Barta's bound for the XXZ model on a triangular orthobicupola

For 12 spins 1/2, H = Σ (−SᵢˣSⱼˣ − SᵢʸSⱼʸ + 0.5 SᵢᶻSⱼᶻ) over 24 bonds: the path 1–2–…–6, 1–6, 1–7, 1–10, 2–7, 2–10, 3–8, 3–11, 4–8, 4–11, 5–9, 5–12, 6–9, 6–12, 7–8, 7–9, 8–9, 10–11, 10–12, 11–12. Bound the lowest energy E with total Sᶻ = 0, and the step from E to the lowest energy with Sᶻ = 1.

Bounds are rounded outwards (lower ones down, upper ones up) unless marked “about”, and the stars' minima are rounded down. Errors and the step's range come from the printed bounds.

Every exchange element is −1/2, though the graph has odd loops, so E ≥ min Hψ/ψ for any ψ > 0 on the 924 configurations with 6 spins down. If a counts antiparallel bonds, ψ = 1 has Hψ/ψ = 3 − 0.75a. As a is at most 18 and averages 24×2×6×6/(12×11) = 144/11, −10.5 ≤ E ≤ −6.818.

Take ψ = tᵃ with t = 1.16. Exchanging an antiparallel bond's spins adds −½t^(the change in a) to the diagonal energy. The worst configuration at each a:
a | configurations | down spins of the worst | Hψ/ψ
18 | 18 | {3…7,10} | −1.5 − ½(4 + 6t⁻² + 8t⁻⁴) ≥ −7.939
16 | 144 | {2,3,5,6,8,10} | −1 − ½(2t² + 4 + 10t⁻²) ≥ −8.062
14 | 348 | {1,2,4,5,8,10} | −0.5 − ½(4t² + 8 + 2t⁻²) ≥ −7.935
12 | 264 | {1…6} | −½(12t²) ≥ −8.074
10 | 114 | {1,2,4,7,8,10} | 0.5 − ½(t⁶ + 2t⁴ + 4t² + 2 + t⁻²) ≥ −6.592
8 | 36 | {1,2,3,4,7,8} | 1 − ½(6t⁴ + 2t²) ≥ −5.778
So E ≥ −8.074. Raising t worsens the row a = 12, and lowering it a = 16. Numerically, those values of a hold 12% and 35% of the true state's weight.

For comparison, a star of d bonds with Sᶻ = m has its lowest level at −Δ/4 − ½√((d+1)²/4 + (Δ² − 1)m²) if |m| ≤ (d − 1)/2, where Δ = 0.5 is the zz coupling. Its polarized states, at Δd/4, lie higher. H is half the sum of the stars of 4 bonds around every site, with the minima −0.125 − ½√(2.5² − 0.75×0.5²), so E ≥ ½(−12×1.357) = −8.142.

The eigenvector certifies −7.51014 ≤ E ≤ −7.51013. Barta's and Rayleigh's bounds, each optimized, with parameters counted after symmetry and errors relative to that upper end:
  tᵃ (1 parameter): −8.065 (7.4%) and −7.474 (0.48%)
  a factor per bond (4 parameters): −8.004 (6.6%) and −7.480 (0.40%)
  + pairs at distance 2 (8 parameters): −7.660 (2.0%) and −7.5070 (0.042%)
  + all pairs (8 parameters): −7.660 (2.0%) and −7.5070 (0.042%)
Rayleigh's best t is about 1.217, and at its unrounded value Barta's bound is about −8.9.

With 5 spins down, such functions give [−7.384, −7.1963]. So by them alone the step lies between −7.384 + 7.507 = 0.123 and −7.1963 + 7.66 = 0.4637. That sector's eigenvector certifies [−7.19975, −7.19974], and the two eigenvectors narrow the difference to [0.31038, 0.3104].